Gap of a valence-bond solid of spin 2

An infinite chain of sites A of spin 2 has H = Σhᵢ, with h = 5P(3) + P(4) on each bond, where P(J) projects two neighbours on total spin J. Bound the bulk gap Δ.

All bounds are rounded outwards (lower ones down, upper ones up). The percentage width comes from the printed bounds, as does the percentage after “at least”, which is rounded down.

The ground state Ω has n = 2 spin-½ singlets on AA, which caps J at 2, and is unique by the AKLT argument. With x = Sᵢ·Sᵢ₊₁:
AA: J = 0, 1, 2, 3, 4 has x = −6, −5, −3, 0, 4, so h = −(x + 6)(x + 5)(x + 3)(17x − 70)/1260

Upper bounds. The single mode ΣuᵢSᵢᶻΩ is orthogonal to Ω. Sᵢᶻ raises a bond's total spin J by at most 1, so the bond costs K|uᵢ − uᵢ₊₁|², with K the product of the top J's probability, the mean squared matrix element and the first penalty. Correlations are ⟨SᵢᶻSⱼᶻ⟩ = (Sᵢ+1)(Sⱼ+1)/3 times −n/(n+2) for each bond between.
bond | J: probability | squared element | K | −n/(n+2)
AA | 0: 1/5, 1: 9/20, 2: 7/20 | 2 → 3: 4/5 | 7/5 | −1/2
For uᵢ = (−1)ⁱ a cell has energy 28/5 and squared norm 8, so Δ ≤ 7/10. Optimizing a plane wave that alters Ω's matrix-product tensors on 1, 2, 3, 4 sites (6, 28, 122, 552 parameters, 3 s) gives Δ ≤ 7/10, 0.531, 0.485, 0.469 at a phase per cell of π. On 3 sites, waves with Sᶻ = 0, 1, 2 give 0.485, 0.485, 0.936.

On three sites the penalized spins of the two bonds overlap by 6j symbols. The lowest sectors of h₁ + h₂ with several states in which both bonds can be penalized:
sites | total spin | bond spins | overlaps | least nonzero level
AAA | 1 | 3 × 3 | [[1/5]] | 4
AAA | 2 | 3,4 × 3,4 | [[1/2,3√7/70], [3√7/70,1/70]] | (35E² − 122E + 84)(35E² − 298E + 264) = 0, E = (61 − √781)/35
AAA | 3 | 3,4 × 3,4 | [[7/10,√21/14], [√21/14,1/14]] | 3/7
AAA | 4 | 3,4 × 3,4 | [[1/2,√77/14], [√77/14,3/14]] | (7E − 23)(7E² − 61E + 50) = 0, E = (61 − √2321)/14
AAA | 5 | 3,4 × 3,4 | [[−1/2,√3/2], [√3/2,1/2]] | 4
Over all sectors, listed or not, the nonzero levels are at least 3/7 on AAA. As H² ≥ Σ(hᵢ + hᵢ₊₁)² − Σhᵢ², and h² is at most its largest weight times h, H² ≥ γH holds with γ = 3/7 + 3/7 − 5, which is not positive.

Lower bounds. Let εₘ be the least nonzero level of m consecutive terms with open ends. Terms more than 1 apart commute, so their products are ≥ 0, and ‖h‖ ≤ 5. Squaring the block and adding its translates, as Knabe did, then gives Δ ≥ (mεₘ − 5)/(m − 1), which no length below makes positive. More flexibly, a semidefinite program makes Σᵢⱼhᵢhⱼ/(m − |i − j|) − γΣhᵢ/m + Y⊗1 − 1⊗Y ≥ 0 on the block, where Y acts on the excited states of m − 1 terms, within each total spin. Over all translates Y cancels and only distant products are missing, so H² ≥ γH and Δ ≥ γ.
m | largest matrix | εₘ ≥ | its total spin | unknowns in Y | γ | seconds
2 | 5 | 3/7 | 3 | 2 | fails (≈ −2.6) | 0.02
3 | 17 | 0.4261 | 2 | 33 | fails (≈ −0.12) | 0.05
4 | 70 | 0.4666 | 3 | 552 | 0.336 | 0.5
5 | 295 | 0.4715 | 2 | – | not run | 0.2

What mattered at m = 4. Each version of that inequality is limited by a worst block state (uncertified), whose products at distance 0, 1, … add up to about the best γ, in units of its energy. With Y = 0 it has 15, 35, 35, 15% of its energy on successive terms, whereas Y forces equal shares.
version | % of its energy in the leading parts of h | products by distance | γ
Y = 0 | P(3): 81, P(4): 19 | 4.243, −5.217, 0.527, 0.028 | none
no products beyond distance 1 | P(3): 80, P(4): 20 | 4.200, −5.051 | none
full | P(3): 77, P(4): 23 | 4.071, −4.336, 0.545, 0.057 | 0.336

So 0.336 ≤ Δ ≤ 0.469, a width of 28% of the upper bound. The bound from the best explicit u above is too high by at least 49%.